Casimir bounds for Cr₁₂ as a 12-site fragment of the kagome lattice

All 12 sites are Cr³⁺ (s = 3/2). H = Σ J Sᵢ·Sⱼ over 16 bonds (model values, cm⁻¹):
J = 12 on 1–5, 2–3, 2–6, 3–4, 3–6, 4–5, 4–7, 5–7, 6–8, 6–9, 7–10, 7–11, 8–9, 9–10, 10–11, 11–12
Bound E₀, the lowest of its 1.7×10⁷ energies, by splitting H into solvable pieces.

Bounds are rounded outwards (lower ones down, upper ones up). Gaps, the slack and its shares come from the printed numbers.

If H is a sum of pieces, E₀ is at least the sum of their lowest eigenvalues. S(A) sums the spins on the sites A, so S(A)² = Σ s(s+1) + 2Σ Sᵢ·Sⱼ. Two such spins of sizes a and b, coupled to c (written a ⊗ b → c), have S(A)·S(B) = [c(c+1) − a(a+1) − b(b+1)]/2. Images are under (1 12)(2 8)(3 9)(4 10)(5 11).

Minimizing each bond, E₀ ≥ −16×12×(3/2)×(3/2 + 1) = −720. That would need S₆·S(2,3,8,9) = −4×3.75 = −15, below its minimum −10.5.

A star is a site with some of its neighbours. A linear program shares the couplings among stars:
  12 S₇·S(4,5,10,11) ≥ −12×(3/2)×(6 + 1) = −126
  12 S₃·S(2,4,6) ≥ −12×(3/2)×(9/2 + 1) = −99; likewise S₉·S(6,8,10)
  12 S₅·S(1,4) ≥ −12×(3/2)×(3 + 1) = −72; likewise S₁₁·S(10,12)
  12 S₆·S(2,8) ≥ −12×(3/2)×(3 + 1) = −72
So E₀ ≥ −126 − 2×99 − 2×72 − 72 = −540. No weights do better: ⟨Sᵢ·Sⱼ⟩ = −3.75 on 1–5, 11–12; −3 on 2–3, 2–6, 3–4, 4–7, 6–8, 7–10, 8–9, 9–10; −2.25 on 3–6, 4–5, 5–7, 6–9, 7–11, 10–11 obeys all such inequalities at this energy. But it makes S(2,3,6)² = 11.25 + 2×(−2×3 − 2.25) = −5.25, below its minimum 0.75.

Adding triangles:
  6 S(2,3,6)² ≥ 6×(1/2)×(3/2) = 4.5; likewise S(6,8,9)²
  6 S(4,5,7)² ≥ 6×(1/2)×(3/2) = 4.5; likewise S(7,10,11)²
  12 S₁·S₅ ≥ −12×(3/2)×(3/2 + 1) = −45; likewise S₁₁·S₁₂
  12 S₃·S₄ ≥ −12×(3/2)×(3/2 + 1) = −45; likewise S₉·S₁₀
Subtract the squares' s(s+1) terms, 72×3.75 = 270. So E₀ ≥ 2×4.5 + 2×4.5 − 2×45 − 2×45 − 270 = −432.

S(A)², S(B)² and S(A)·S(B) commute, so mixed pieces are solvable too, bonded or not:
  8 S₄·S(3,5,7) + (4/3) S(3,5,7)² is least at 3/2 ⊗ 9/2 → 3: 8×(−33/4) + (4/3)×(99/4) = −33 [2 images]
  8 S₅·S(1,4,7) + (4/3) S(1,4,7)² is least at 3/2 ⊗ 9/2 → 3: 8×(−33/4) + (4/3)×(99/4) = −33 [2 images]
  6 S(2,3,6)² ≥ 6×(1/2)×(3/2) = 9/2; likewise S(6,8,9)²
  −(8/3) S₄·S(1,5) + 2 S(1,5)² is least at 3/2 ⊗ 1 → 5/2: −(8/3)×(3/2) + 2×2 = 0 [2 images]
  (2/3) S(4,5,7)² ≥ (2/3)×(1/2)×(3/2) = 1/2; likewise S(7,10,11)²
  −(8/3) S₅·S(3,4) + 2 S(3,4)² is least at 3/2 ⊗ 1 → 5/2: −(8/3)×(3/2) + 2×2 = 0 [2 images]
  −(8/3) S₁·S₇ ≥ −(8/3)×(3/2)×(3/2) = −6; likewise S₇·S₁₂
  −(8/3) S₃·S₇ ≥ −(8/3)×(3/2)×(3/2) = −6; likewise S₇·S₉
Pairs in several pieces get their full J: 8/3 − 8/3 = 0 on 1–4, 1–7, 3–5, 3–7; 8 + 4 = 12 on 1–5, 3–4; 2×8 + 4/3 − 2×8/3 = 12 on 4–5; 8 + 8/3 + 4/3 = 12 on 4–7, 5–7 (and pairs equivalent by symmetry). Subtract the squares' s(s+1) terms, 72×(15/4) = 270. So E₀ ≥ −2×33 − 2×33 + 2×9/2 + 2×1/2 − 2×6 − 2×6 − 270 = −416.

Any state's mean energy bounds E₀ from above. A collinear state with 3, 5, 9, 11 down frustrates 2–6, 4–7, 6–8, 7–10 and gives −12×27 + 4×27 = −216. In a coupled state Sᵢ acts as gᵢS(A) (projection theorem), with g = 1 at first. Joining A to B adds the energy K times the product S(A)·S(B), where K = Σ J gᵢgⱼ over the bonds between them:
  Align S(8,10) to 3: g = 1/2.
  S₂ with S₆, 3/2 ⊗ 3/2 → 1: product (2 − 3.75 − 3.75)/2 = −2.75, K = 12, energy −33; g scales by 1/2 and 1/2.
  S(2,6) with S₄, 1 ⊗ 3/2 → 5/2: product (8.75 − 2 − 3.75)/2 = 1.5, K = 0, energy 0; g scales by (2 + 1.5)/8.75 = 2/5 and 3/5.
  S(2,4,6) with S₃, 5/2 ⊗ 3/2 → 1: product (2 − 8.75 − 3.75)/2 = −5.25, K = 2×12×(1/5) + 12×(3/5) = 12, energy −63; g scales by (8.75 − 5.25)/2 = 7/4 and −3/4.
  S(2,3,4,6) with S₁₁, 1 ⊗ 3/2 → 5/2: product (8.75 − 2 − 3.75)/2 = 1.5, K = 0, energy 0; g scales by (2 + 1.5)/8.75 = 2/5 and 3/5.
  S(2,3,4,6,11) with S₁₂, 5/2 ⊗ 3/2 → 1: product (2 − 8.75 − 3.75)/2 = −5.25, K = 12×(3/5) = 7.2, energy −37.8; g scales by (8.75 − 5.25)/2 = 7/4 and −3/4.
  S(8,10) with S₉, 3 ⊗ 3/2 → 3/2: product (3.75 − 12 − 3.75)/2 = −6, K = 2×12×(1/2) = 12, energy −72; g scales by (12 − 6)/3.75 = 8/5 and −3/5.
  S(2,3,4,6,11,12) with S₇, 1 ⊗ 3/2 → 3/2: product (3.75 − 2 − 3.75)/2 = −1, K = 12×(147/200) + 12×(21/20) = 21.42, energy −21.42; g scales by (2 − 1)/3.75 = 4/15 and 11/15.
  S₁ with S(2,3,4,6,7,11,12), 3/2 ⊗ 3/2 → 3: product (12 − 3.75 − 3.75)/2 = 2.25, K = 0, energy 0; g scales by 1/2 and 1/2.
  S(1,2,3,4,6,7,11,12) with S(8,9,10), 3 ⊗ 3/2 → 3/2: product (3.75 − 12 − 3.75)/2 = −6, K = 12×(49/1500)×(4/5) + 12×(−3/5)×(49/1500) + 12×(11/30)×(4/5) + 12×(7/50)×(4/5) = 4.9424, energy −29.6544; g scales by (12 − 6)/3.75 = 8/5 and −3/5.
  S(1,2,3,4,6…12) with S₅, 3/2 ⊗ 3/2 → 0: product (0 − 3.75 − 3.75)/2 = −3.75, K = 12×(4/5) + 12×(98/625) + 12×(44/75) = 18.5216, energy −69.456.
So E₀ ≤ −33 − 63 − 37.8 − 72 − 21.42 − 29.6544 − 69.456 = −326.3304, with S = 0.

method | certified E₀ | relative gap to −354.46
16 bonds | ≥ −720.00 | 103%
+ 48 stars | ≥ −540.00 | 52%
+ 4 triangles | ≥ −432.00 | 22%
16 pieces as above | ≥ −416.00 | 17%
best mixed pieces found on pairs, ≤ 6 connected sites, stars or bicliques (0.5 s) | ≥ −409.09 | 15%
SDP, ⟨O†O⟩ ≥ 0 for O linear in the spins (36 moments, <0.1 s) | ≥ −450.01 | 27%
SDP, O quadratic (1167 moments, 0.9 s) | ≥ −368.87 | 4.1%
collinear | ≤ −216.00 | 39%
coupled | ≤ −326.33 | 7.9%
matrix-product state (80 multiplets kept, S = 2, 3 s) | ≤ −354.46 | 0

Uncertified ⟨Sᵢ·Sⱼ⟩, averaged over images, in the matrix-product state (coupled state in brackets): −3.30 (−3.08) on 1–5, −1.88 (−2.03) on 2–3, −1.76 (−1.45) on 2–6, −2.84 (−3.08) on 3–4, −0.90 (−0.47) on 3–6, −1.08 (−0.63) on 4–5, −1.84 (−1.25) on 4–7, −1.16 (−1.63) on 5–7. The last split's slack, −354.46 + 416 = 61.54, divides among its pieces by how far their means in that state (from unrounded correlations) exceed their minima:
piece | mean | minimum | share with images
6 S(2,3,6)² | 12.9 | 4.5 | 27%
8 S₄·S(3,5,7) + (4/3) S(3,5,7)² | −28.7 | −33 | 14%
−(8/3) S₅·S(3,4) + 2 S(3,4)² | 4.3 | 0 | 14%
−(8/3) S₁·S₇ | −2.3 | −6 | 12%
8 S₅·S(1,4,7) + (4/3) S(1,4,7)² | −29.4 | −33 | 12%
−(8/3) S₃·S₇ | −3.2 | −6 | 9%
−(8/3) S₄·S(1,5) + 2 S(1,5)² | 2.2 | 0 | 7%
(2/3) S(4,5,7)² | 2.1 | 0.5 | 5%